Lattice gas on the A15 lattice, with a hard core, V₂, V₃, V₅, ε_A and ε_B

The infinite A15 lattice has sites (0,0,0), (2,2,2) of type A and (0,2,−1), (2,−1,0), (2,1,0), (0,2,1), (−1,0,2), (1,0,2) of type B, repeated with periods (4,0,0), (0,4,0) and (0,0,4), with metric R² = x² + y² + z². Each site has an occupation n = 0 or 1, and H = Σ V nᵢnⱼ, counting each pair once, with couplings labelled by symmetry class. No two particles may form a pair of class 1. A particle also costs ε_A on type A and ε_B on type B.

class | R² | example | pairs per site
1 | 4 | (2,−1,0) to (2,1,0), B–B | 3/4
2 | 5 | (0,0,0) to (2,1,0), A–B | 3
3 | 6 | (2,1,0) to (0,2,1), B–B | 3
5 | 13 | (0,0,0) to (2,3,0), A–B | 3

Bound the least energy per site E₀ at each density θ from 0 to close packing, for (V₂, V₃, V₅, ε_A, ε_B) = (20, 13, 9, 0, 14), (12, 6, 12, 0, 5), (10, 8, 2, 5, 0), (5, 3, 3, 2, 0) and (5, 3, 2, 4, 0).

With spatial averages θ = ⟨n⟩ and P = ⟨nᵢnⱼ⟩, the energy per site is E = 3V₂P₂ + 3V₃P₃ + 3V₅P₅ + (1/4)ε_A θ_A + (3/4)ε_B θ_B. An inequality that holds in every state of a small cluster can be averaged over all the cluster's symmetry images. That makes it a linear constraint on these moments in any configuration, periodic or not. Below, a, b, c, … are the values on a cluster's sites, in order, and brackets give the classes of their pairs. Coexisting domains of two structures attain the chord between their points (θ, E). Kanamori's method proves a chord to be E₀ by writing E minus the chord as a sum of nonnegative terms. Overall θ = (θ_A + 3θ_B)/4.

For (20, 13, 9, 0, 14), E = (21/2)θ_B + 60P₂ + 39P₃ + 27P₅. A search of periodic cells suggests these structures, with moments (θ_A, θ_B, P₂, P₃, P₅):
I: the empty lattice; (0, 0, 0, 0, 0); θ = 0, E = 0
II: particles on type A and vacancies on type B; (1, 0, 0, 0, 0); θ = 1/4, E = 0
III: particles only where x − y + z ≡ 3 mod 4 (8-site cell, space group R32); (0, 1/2, 0, 1/4, 0); θ = 3/8, E = 15
IV: particles only at (1,0,−2), (2,2,−2), (−2,−1,0), (0,0,0), (4,0,0), (0,4,0), (2,5,0), (0,2,1), (2,−2,2), (3,0,2), (−2,2,2), (2,2,2), (0,−2,3), (0,0,4), with periods (4,4,4), (4,−4,4), (−4,4,4) (32-site cell, space group I-43d); (1, 1/4, 1/4, 0, 1/4); θ = 7/16, E = 195/8
V: vacancies only where x + y − z ≡ 3 mod 4 (8-site cell, space group R32); (1, 1/2, 1/2, 1/4, 1/2); θ = 5/8, E = 117/2

Chord I–II is exact, as E = (21/2)θ_B + 60P₂ + 39P₃ + 27P₅ ≥ 0.
On the triangle a (2,−1,0), b (0,0,0), c (2,1,0) [types BAB; ac excluded; ab, bc in class 2], the integer N = a+b+c has ⟨N⟩ = θ_A + 2θ_B and ⟨N²⟩ = θ_A + 2θ_B + 4P₂, so (N−1)(N−2) ≥ 0 gives L₁ = 1 − θ_A − 2θ_B + 2P₂ ≥ 0.
On the tetrahedron a (0,0,0), b (2,1,0), c (2,3,0), d (0,2,1) [types ABBB; bc excluded; ab, ad in 2; bd, cd in 3; ac in 5], N = a+b+c+d has ⟨N⟩ = θ_A + 3θ_B and ⟨N²⟩ = θ_A + 3θ_B + 4P₂ + 4P₃ + 2P₅, so (N−1)(N−2) ≥ 0 gives L₂ = 1 − θ_A − 3θ_B + 2P₂ + 2P₃ + P₅ ≥ 0.
Chord II–III is exact, as E − (120θ − 30) = (21/2)L₁ + (39/2)L₂ + (15/2)P₅ ≥ 0.
On (0,0,0), (2,1,0), (2,3,0) [types ABB; bc excluded; ab in 2; ac in 5], (a+b+c−1)(a+b+c−2) ≥ 0 gives L₃ = 1 − θ_A − 2θ_B + P₂ + P₅ ≥ 0.
On the tetrahedron a (2,−1,0), b (2,1,0), c (1,0,2), d (3,0,2) [types BBBB; ab, cd excluded; ac, ad, bc, bd in 3], N = a+b+c+d has ⟨N⟩ = 4θ_B and ⟨N²⟩ = 4θ_B + 8P₃, so (N−1)(N−2) ≥ 0 gives L₄ = 1 − 4θ_B + 4P₃ ≥ 0.
Chord III–IV is exact, as E − (150θ − 165/4) = (21/2)L₁ + 12L₂ + 15L₃ + (15/4)L₄ ≥ 0.
Chord IV–V is exact, as E − (182θ − 221/4) = (33/2)L₁ + 27L₃ + (39/4)L₄ + 2(1 − θ_A) ≥ 0.
On (2,−1,0), (2,1,0) [types BB; excluded], L₅ = ⟨(1−a)(1−b)⟩ = 1 − 2θ_B ≥ 0.
Also 5/8 − θ = (3/8)L₅ + (1/4)(1 − θ_A), so V is close-packed.

So at chemical potential μ the ground state has θ = 1/4 for 0 < μ < 120, θ = 3/8 for 120 < μ < 150 and θ = 7/16 for 150 < μ < 182. A linear program at fixed θ also bounds E₀, starting from the range that the one-site moments leave each term alone (Fréchet's inequalities). The table gives its bound at the θ of II, III, IV and V as larger clusters are admitted, and the worst gap there, relative to |E| = 117/2 of V.

θ | 1/4 | 3/8 | 7/16 | 5/8 | gap
each term alone (Fréchet) | 0 | 21/8 | 63/16 | 219/8 | 53%
plus L on ≤ 2 sites | 0 | 21/8 | 63/16 | 195/4 | 35%
plus L on ≤ 3 sites | 0 | 21/4 | 129/8 | 195/4 | 17%
plus L on ≤ 4 sites | 0 | 15 | 195/8 | 117/2 | 0

For (12, 6, 12, 0, 5), E = (15/4)θ_B + 36P₂ + 18P₃ + 36P₅. The candidates are:
I: θ = 0, E = 0
II: θ = 1/4, E = 0
III: θ = 3/8, E = 51/8
V: θ = 5/8, E = 339/8

Chord I–II is exact, as E = (15/4)θ_B + 36P₂ + 18P₃ + 36P₅ ≥ 0.
Chord II–III is exact, as E − (51θ − 51/4) = (15/4)L₁ + 9L₂ + (21/2)P₂ + 27P₅ ≥ 0.
Chord III–V is exact, as E − (144θ − 381/8) = 36L₃ + (9/2)L₄ + (57/8)L₅ ≥ 0.
So θ = 1/4 for 0 < μ < 51 and θ = 3/8 for 51 < μ < 144. At θ = 5/8 the linear program's bound, with Fréchet's inequalities always kept, drops from 339/8 to 303/8 without L₄ and 1581/40 without L₅. No other single L matters there.

For (10, 8, 2, 5, 0), E = (5/4)θ_A + 30P₂ + 24P₃ + 6P₅. The candidates are:
I: θ = 0, E = 0
VI: particles only at (−1,0,−2), (2,−1,0), (0,2,1), (5,0,2), (0,−2,3), (2,1,4), with periods (4,4,4), (4,−4,4), (−4,4,4) (32-site cell, space group I-43d); (0, 1/4, 0, 0, 0); θ = 3/16, E = 0
II: θ = 1/4, E = 5/4
III: θ = 3/8, E = 6
IV: θ = 7/16, E = 41/4
V: θ = 5/8, E = 101/4

Chord I–VI is exact, as E = (5/4)θ_A + 30P₂ + 24P₃ + 6P₅ ≥ 0.
On a (2,−1,0), b (0,0,0), c (2,1,0), d (1,0,2), e (3,0,2) [types BABBB; ac, de excluded; ab, bc, bd in 2; ad, ae, cd, ce in 3; be in 5], N = a+b+c+d+e has ⟨N⟩ = θ_A + 4θ_B and ⟨N²⟩ = θ_A + 4θ_B + 6P₂ + 8P₃ + 2P₅, so (N−1)(N−2) ≥ 0 gives L₆ = 1 − θ_A − 4θ_B + 3P₂ + 4P₃ + P₅ ≥ 0.
Chord VI–II is exact, as E − (20θ − 15/4) = (15/4)L₆ + (75/4)P₂ + 9P₃ + (9/4)P₅ ≥ 0.
Chord II–III is exact, as E − (38θ − 33/4) = (9/4)L₁ + 6L₆ + (15/2)P₂ ≥ 0.
Chord III–IV is exact, as E − (68θ − 39/2) = (39/4)L₁ + (15/4)L₃ + (15/4)L₄ + (9/4)L₆ ≥ 0.
Chord IV–V is exact, as E − (80θ − 99/4) = 12L₁ + 6L₃ + 6L₄ + (3/4)(1 − θ_A) ≥ 0.
So θ = 3/16 for 0 < μ < 20, θ = 1/4 for 20 < μ < 38, θ = 3/8 for 38 < μ < 68 and θ = 7/16 for 68 < μ < 80. At θ = 5/8 the linear program's bound drops from 101/4 to 77/4 without L₄. No other single L matters there.

For (5, 3, 3, 2, 0), E = (1/2)θ_A + 15P₂ + 9P₃ + 9P₅. The candidates are:
I: θ = 0, E = 0
VI: θ = 3/16, E = 0
II: θ = 1/4, E = 1/2
III: θ = 3/8, E = 9/4
V: θ = 5/8, E = 59/4

Chord I–VI is exact, as E = (1/2)θ_A + 15P₂ + 9P₃ + 9P₅ ≥ 0.
Chord VI–II is exact, as E − (8θ − 3/2) = (3/2)L₆ + (21/2)P₂ + 3P₃ + (15/2)P₅ ≥ 0.
Chord II–III is exact, as E − (14θ − 3) = (3/4)L₁ + (9/4)L₆ + (27/4)P₂ + (27/4)P₅ ≥ 0.
Chord III–V is exact, as E − (50θ − 33/2) = 3L₁ + 9L₃ + (9/4)L₄ + (9/4)L₅ ≥ 0.
So θ = 3/16 for 0 < μ < 8, θ = 1/4 for 8 < μ < 14 and θ = 3/8 for 14 < μ < 50. At θ = 5/8 the linear program's bound drops from 59/4 to 25/2 without L₄ and 277/20 without L₅. No other single L matters there.

For (5, 3, 2, 4, 0), E = θ_A + 15P₂ + 9P₃ + 6P₅. The candidates are:
I: θ = 0, E = 0
VI: θ = 3/16, E = 0
III: θ = 3/8, E = 9/4
V: θ = 5/8, E = 55/4

Chord I–VI is exact, as E = θ_A + 15P₂ + 9P₃ + 6P₅ ≥ 0.
Chord VI–III is exact, as E − (12θ − 9/4) = (1/4)L₄ + 2L₆ + 9P₂ + 4P₅ ≥ 0.
Chord III–V is exact, as E − (46θ − 15) = (9/2)L₁ + 6L₃ + (9/4)L₄ + (9/4)L₅ ≥ 0.
So θ = 3/16 for 0 < μ < 12 and θ = 3/8 for 12 < μ < 46. At θ = 5/8 the linear program's bound drops from 55/4 to 23/2 without L₄ and 257/20 without L₅. No other single L matters there.

The searches whose results were kept took 0.9 s.